Ising model on the breathing square lattice: how to share the energy among clusters

The infinite breathing square lattice has sites (0,0), (3,0), (0,3), (3,3), repeated with periods (7,0) and (0,7), with metric R² = x² + y². Each site has a spin σ = ±1, and H = Σ J σᵢσⱼ − Σ h σᵢ, counting each pair once, with couplings labelled by symmetry class.

class | R² | example | pairs per site
1 | 9 | (0,0) to (3,0) | 1
2 | 16 | (−4,0) to (0,0) | 1
3 | 18 | (0,0) to (3,3) | 1/2

Bound the ground-state energy per site, E₀, for (J₁, J₂, J₃, h) = (3, 2, 3, 5), (5, −2, 2, 7) and (4, 3, 3, 13).

With spatial averages M = ⟨σ⟩ and C = ⟨σᵢσⱼ⟩, the energy per site is E = J₁C₁ + J₂C₂ + (1/2)J₃C₃ − hM. If a cluster's energy ε averages to E over its symmetry images, then E₀ ≥ min ε. Equal shares divide each coefficient by the number of such terms in the cluster. Optimized shares, from a linear program, move weight between terms that are congruent under the lattice's symmetries. Consistent marginals also allow differences of congruent products that are not in H, which average to zero too. Every bound is checked exactly on all states. The clusters need not be nested, and a site's letter also stands for its value.

sites | cluster | terms in M, C₁, C₂, C₃ | states up to symmetry
5 | a (0,−4), b (−4,0), c (0,0), d (3,0), e (0,3) | 5, 2, 2, 1 | 20
8 | a (−7,0), b (−4,0), c (0,0), d (3,0), e (−7,3), f (−4,3), g (0,3), k (3,3) | 8, 8, 2, 4 | 76
9 | a (−4,−4), b (0,−4), c (3,−4), d (−4,0), e (0,0), f (3,0), g (−4,3), k (0,3), l (3,3) | 9, 6, 6, 2 | 288
12 | a (−4,−7), b (0,−7), c (−7,−4), d (−4,−4), e (0,−4), f (3,−4), g (−7,0), k (−4,0), l (0,0), m (3,0), o (−4,3), p (0,3) | 12, 8, 8, 4 | 570

The 5-site cluster can be checked by hand. The table below lists its states up to symmetry, with their sums of the terms in M, C₁, C₂, C₃, and their energies.
For (3, 2, 3, 5), equal shares for (M, C₁, C₂, C₃) are (−1, 3/2, 1, 3/2), which gives ε₁ ≥ −13/2. Adding (2/3)(d + e) − (4/3)c, which averages to 0, gives ε₁′ ≥ −23/6.
For (5, −2, 2, 7), equal shares are (−7/5, 5/2, −1, 1), which gives ε₂ ≥ −37/5. Adding −(13/30)(d + e) + (13/30)(a + b), which averages to 0, gives ε₂′ ≥ −19/3.
For (4, 3, 3, 13), equal shares are (−13/5, 2, 3/2, 3/2), which gives ε₃ ≥ −133/10. Adding (13/30)(d + e) − (46/15)c + (11/10)(a + b), which averages to 0, gives ε₃′ ≥ −43/6.

abcde | sums of its terms | 2ε₁ | 6ε₁′ | 10ε₂ | 15ε₂′ | 10ε₃ | 6ε₃′
+++++ | 5, 2, 2, 1 | 3 | 9 | −30 | −45 | −45 | −27
++++− | 3, 0, 2, −1 | −5 | −23 | −72 | −95 | −63 | −43
+++−− | 1, −2, 2, 1 | −1 | −19 | −74 | −85 | −21 | −23
++−++ | 3, −2, −2, 1 | −13 | −23 | −62 | −93 | −133 | −43
++−+− | 1, 0, −2, −1 | −9 | −19 | −4 | 7 | −71 | −11
++−−− | −1, 2, −2, 1 | 7 | 21 | 94 | 167 | 51 | 57
+−+++ | 3, 2, 0, 1 | 3 | 9 | 18 | 14 | −23 | −27
+−++− | 1, 0, 0, −1 | −5 | −23 | −24 | −36 | −41 | −43
+−+−+ | 1, 0, 0, −1 | −5 | −23 | −24 | −36 | −41 | −43
+−+−− | −1, −2, 0, 1 | −1 | −19 | −26 | −26 | 1 | −23
+−−++ | 1, −2, 0, 1 | −5 | 1 | −54 | −94 | −51 | −7
+−−+− | −1, 0, 0, −1 | −1 | 5 | 4 | 6 | 11 | 25
+−−−+ | −1, 0, 0, −1 | −1 | 5 | 4 | 6 | 11 | 25
+−−−− | −3, 2, 0, 1 | 15 | 45 | 102 | 166 | 133 | 93
−−+++ | 1, 2, −2, 1 | 3 | 9 | 66 | 73 | −1 | −27
−−++− | −1, 0, −2, −1 | −5 | −23 | 24 | 23 | −19 | −43
−−+−− | −3, −2, −2, 1 | −1 | −19 | 22 | 33 | 23 | −23
−−−++ | −1, −2, 2, 1 | 3 | 25 | −46 | −95 | 31 | 29
−−−+− | −3, 0, 2, −1 | 7 | 29 | 12 | 5 | 93 | 61
−−−−− | −5, 2, 2, 1 | 23 | 69 | 110 | 165 | 215 | 129

For (3, 2, 3, 5), take σ = −1 only where x + y ≡ 0, 6 mod 7 (4-site cell). Its moments (M, C₁, C₂, C₃) are (0, −1, −1, 1), so E₀ ≤ −7/2. The table gives a lowest state of each cluster under equal shares, and its lower bounds. Gaps, in brackets, are relative to the ordering energy (a uniformly random configuration’s energy minus this one’s), 7/2. Consistent marginals gain nothing over optimized shares on these clusters.

sites | lowest state | equal | optimized
5 | ++−++ | −13/2 (86%) | −23/6 (9.5%)
8 | ++−++−++ | −9/2 (29%) | −7/2
9 | +−+−+++−− | −79/18 (25%) | −7/2
12 | +++−+−++−+−+ | −25/6 (19%) | −23/6 (9.5%)

So E₀ = −7/2. On 5 sites equal shares pick ++−++, which, averaged over the cluster's symmetries, gives ⟨c⟩ = −1 but ⟨d⟩ = 1, although these are congruent.

For (5, −2, 2, 7), take σ = −1 only where x + y ≡ 0 mod 2 (8-site cell). Its moments are (0, −1, 1, 1), so E₀ ≤ −6. Gaps, in brackets, are relative to the ordering energy, 6. Consistent marginals gain nothing over optimized shares on these clusters. An entry “same” repeats the bound to its left.

sites | lowest state | equal | optimized
5 | +++−− | −37/5 (23%) | −19/3 (5.6%)
8 | +−−+−++− | −6 | same
9 | ++−++−−−+ | −61/9 (13%) | −6
12 | +++−−++−−+++ | −25/3 (39%) | −19/3 (5.6%)

So E₀ = −6. On 5 sites equal shares pick +++−−, which gives ⟨a⟩ = 1 but ⟨d⟩ = −1.

For (4, 3, 3, 13), take σ = −1 only where x + y ≡ 0 mod 7 (4-site cell). Its moments are (1/2, 0, 0, 0), so E₀ ≤ −13/2. Gaps, in brackets, are relative to the ordering energy, 13/2. Consistent marginals gain nothing over optimized shares on these clusters.

sites | lowest state | equal | optimized
5 | ++−++ | −133/10 (105%) | −43/6 (10%)
8 | ++−++−++ | −19/2 (46%) | −13/2
9 | ++++−++++ | −70/9 (20%) | −13/2
12 | +++−+−++−+−+ | −47/6 (21%) | −43/6 (10%)

So E₀ = −13/2.

The linear programs for the two largest clusters took 0.1 s on 9 sites and 0.2 s on 12 sites.